E⊗e Jahn–Teller model with spin–orbit splitting and split frequencies: which of two sectors lies lower

A doublet (σz = ±1, σ₊ = σ₋† = |↑⟩⟨↓|) couples to the two circular components a and b of an untruncated vibration. In units of a's quantum,
H = a†a + 0.5b†b + σz + 0.2(aσ₊ + a†σ₋) + 0.2(b†σ₊ + bσ₋).
E₁ is the lowest energy among the states that H connects to |0,0,↓⟩ (no quanta in a, none in b), and E₂ the same for |0,0,↑⟩. Enclose E₂ − E₁.

Bounds are rounded outwards (lower ones down, upper ones up), and pivots are rounded down. Gaps come from the printed numbers.

First sector. aσ₊ annihilates |0,0,↓⟩, and b†σ₊ and a†σ₋ alternately generate |0,0,↓⟩, |0,1,↑⟩, |1,1,↓⟩, |1,2,↑⟩, |2,2,↓⟩, …. In this chain d(n) = ⟨n|H|n⟩ and β(n) = ⟨n−1|H|n⟩², counting sites from 0.
|j,j,↓⟩: d(2j) = j + 0.5j − 1 = 1.5j − 1, β(2j) = 0.04j.
|j,j+1,↑⟩: d(2j+1) = j + 0.5(j+1) + 1 = 1.5j + 1.5, β(2j+1) = 0.04(j+1).
Thus d = −1, 1.5, 0.5, 3, 2, 4.5, 3.5, 6, … and β = 0, 0.04, 0.04, 0.08, 0.08, 0.12, 0.12, 0.16, ….

Second sector. bσ₋ annihilates |0,0,↑⟩, and a†σ₋ and b†σ₊ alternately generate |0,0,↑⟩, |1,0,↓⟩, |1,1,↑⟩, |2,1,↓⟩, |2,2,↑⟩, ….
|j,j,↑⟩: d(2j) = j + 0.5j + 1 = 1.5j + 1, β(2j) = 0.04j.
|j+1,j,↓⟩: d(2j+1) = (j+1) + 0.5j − 1 = 1.5j, β(2j+1) = 0.04(j+1).
Thus d = 1, 0, 2.5, 1.5, 4, 3, 5.5, 4.5, … and β = 0, 0.04, 0.04, 0.08, 0.08, 0.12, 0.12, 0.16, ….

In the first sector, ψ = (50, −4, 1) has Σψ² = 2517 and Σdψ² = −2500 + 24 + 0.5 = −2475.5, and the links subtract 2(200√0.04 + 4√0.04) ≥ 81.6, so ⟨H⟩ ≤ (−2475.5 − 81.6)/2517 ≤ −1.015. For any weight q > 0, a link can lower the energy by at most qψ(n)² + (β/q)ψ(n−1)², by a completed square. So H ≥ diag R, with R(n) = d(n) − q(n) − β(n+1)/q(n+1) and q(0) = 0. In the second sector, q(2j) = 1.25j and q(2j+1) = 0.64(j+1) give
R(2j) = 1.5j + 1 − 1.25j − 0.0625 = 0.25j + 0.9375,
R(2j+1) = 1.5j − 0.64(j+1) − 0.032 = 0.86j − 0.672.
Beyond site 3, R(n) ≥ R(5) = 1.048 ≥ x = −0.054, so there the pivots of H − x, eliminated inwards by p(n) = d(n) − x − β(n+1)/p(n+1), are at least q(n). From q(4) = 2.5, rounding down:
p(3): 1.554 − 0.08/2.5 → 1.522
p(2): 2.554 − 0.08/1.522 → 2.501
p(1): 0.054 − 0.04/2.501 → 0.038
p(0): 1.054 − 0.04/0.038 → 0.001
All are positive, so E₂ ≥ −0.054 > −1.015 ≥ E₁.

Conversely, for E₂, ψ = (2, −10, 1) has Σψ² = 105 and Σdψ² = 4 + 2.5 = 6.5, and the links subtract 2(20√0.04 + 10√0.04) ≥ 12, so ⟨H⟩ ≤ (6.5 − 12)/105 ≤ −0.052. For E₁, q(2j) = 1.25j and q(2j+1) = 1.25(j+1) give
R(2j) = 1.5j − 1 − 1.25j − 0.032 = 0.25j − 1.032,
R(2j+1) = 1.5j + 1.5 − 1.25(j+1) − 0.032 = 0.25j + 0.218.
Beyond site 3, R(n) ≥ R(4) = −0.532 ≥ x = −1.018, and from q(4) = 2.5:
p(3): 4.018 − 0.08/2.5 → 3.986
p(2): 1.518 − 0.08/3.986 → 1.497
p(1): 2.518 − 0.04/1.497 → 2.491
p(0): 0.018 − 0.04/2.491 → 0.001
Hence 0.961 ≤ E₂ − E₁ ≤ −0.052 + 1.018 = 0.966.

With more digits, and the two gaps' sum relative to the splitting of about 0.962:
last site kept | E₁ | E₂ | both gaps/splitting | decided | time
1 | [−1.01611, −1.01589] | [−0.070, −0.038] | 0.033 | yes | 8 ms
2 | [−1.0160700, −1.0160663] | [−0.05401, −0.05362] | 4.1e-4 | yes | 8 ms
3 | [−1.016068579, −1.016068559] | [−0.0539439, −0.0539372] | 7.0e-6 | yes | 7 ms
So 0.9621246 ≤ E₂ − E₁ ≤ 0.9621314 from the last row, against 1 without the coupling. The last row's upper states have ⟨a†a⟩ ≈ 1.15e-4, ⟨b†b⟩ ≈ 0.00653 and ⟨σz⟩ ≈ −0.987, against ⟨a†a⟩ ≈ 0.966, ⟨b†b⟩ ≈ 0.00633 and ⟨σz⟩ ≈ −0.919 (uncertified).

With the couplings scaled by λ:
λ | E₂ − E₁
0.25 | [0.997, 0.998]
0.5 | [0.990, 0.991]
0.75 | [0.978, 0.979]
1 | [0.962, 0.963]
1.25 | [0.942, 0.943]
1.5 | [0.919, 0.920]
2 | [0.867, 0.868]